A renormalized lower bound for the spin-1 Heisenberg chain with single-ion anisotropy

Each site n ∈ ℤ has a spin Sₙ of length 1 (ħ = 1), and

H = Σₙ [−Sₙ·Sₙ₊₁ + (Sᶻₙ)²].

Bound the ground-state energy per site, e, by consistent marginals that a matrix-product tensor compresses.

Bounds are rounded outwards (lower ones down, upper ones up). Gaps come from the printed numbers.

Take the matrix-product state with A(+) = [[−14, 9], [−9, −6]], A(0) = [[30, 0], [0, 17]] and A(−) = [[−14, −9], [9, −6]]. On the entries 11, 12, 22 of a symmetric M, its transfer map M → ΣAMAᵀ is [[1292, 0, 162], [0, 516, 0], [162, 0, 361]], with leading eigenvalue 1319.38. Contracting with the fixed point [[0.855, 0], [0, 0.145]] (shown rounded) on both sides gives ⟨Sₙ·Sₙ₊₁⟩ = 0.92401 and ⟨(Sᶻₙ)²⟩ = 0.33073, so e ≤ −0.5932. Bond dimension χ = 48 gives e ≤ −0.6018. The best product state found has −0.5625, which puts the correlation energy at about 0.0393. Gaps to −0.6018, in brackets below, are fractions of that.

Minimizing the energy over density matrices of a window whose left and right marginals agree gives e ≥ −0.733 on 2 sites (334%), −0.667 on 3 (166%), −0.641 on 4 (99.7%) and −0.628 on 5 (67%), the last in 0.3 s.

Beyond four sites, keep only ω = (1⊗W⊗1)ρ(1⊗W⊗1)ᵀ, of side 9χ², where W sends the inner spins to the product of their matrices: ++ → [[115, −180], [180, −45]], +0 → [[−420, 153], [−270, −102]], +− → [[277, 72], [72, 117]], 0+ → [[−420, 270], [−153, −102]], 00 → [[900, 0], [0, 289]], 0− → [[−420, −270], [153, −102]], −+ → [[277, −72], [−72, 117]], −0 → [[−420, −153], [270, −102]], −− → [[115, 180], [−180, −45]], and so on. If R and L multiply in one more spin's matrix on the right and on the left, the next length's ω′ ⪰ 0 has tr_right ω′ = (1⊗R)ω(1⊗R)ᵀ and tr_left ω′ = (L⊗1)ω(L⊗1)ᵀ. The state is also averaged over rotations about z and the rotation by π about x, which the four-site ρ must respect. The true state meets all these conditions whatever the tensor, so each entry below is a lower bound on e. A column ends when it stalls, closes the gap or reaches a preset length.

sites | side of ρ | the tensor above | a χ = 3 tensor with energy −0.6003
6 | 729 | −0.620 (46%), 0.3 s | −0.620 (46%), 2 s
8 | 6561 | −0.613 (28%), 0.4 s | −0.612 (26%), 5 s
12 | 3¹² | −0.6078 (15%), 0.6 s | −0.6066 (12%), 8 s
16 | 3¹⁶ | −0.6064 (12%), 1 s | −0.6048 (7.6%), 9 s
24 | 3²⁴ | −0.6057 (9.9%), 2 s | −0.6038 (5.1%), 18 s
32 | 3³² | −0.6056 (9.7%), 2 s | not run

Compression leaves a gap of 0.0020 at best in this table, 13 times smaller than the 0.0262 of five full sites. A random χ = 2 tensor gives −0.622 (51%) on 12 sites. Altogether −0.6038 ≤ e ≤ −0.6018. The lower bound comes from the table's entry for 24 sites and χ = 3, and the upper from the state with χ = 48, by separate certificates that are not printed.

uncertified mean | optimum on 24 sites, χ = 3 | a trial state of large χ
Sₙ·Sₙ₊₁ | 0.9181 | 0.9176
(Sᶻₙ)² | 0.3144 | 0.3158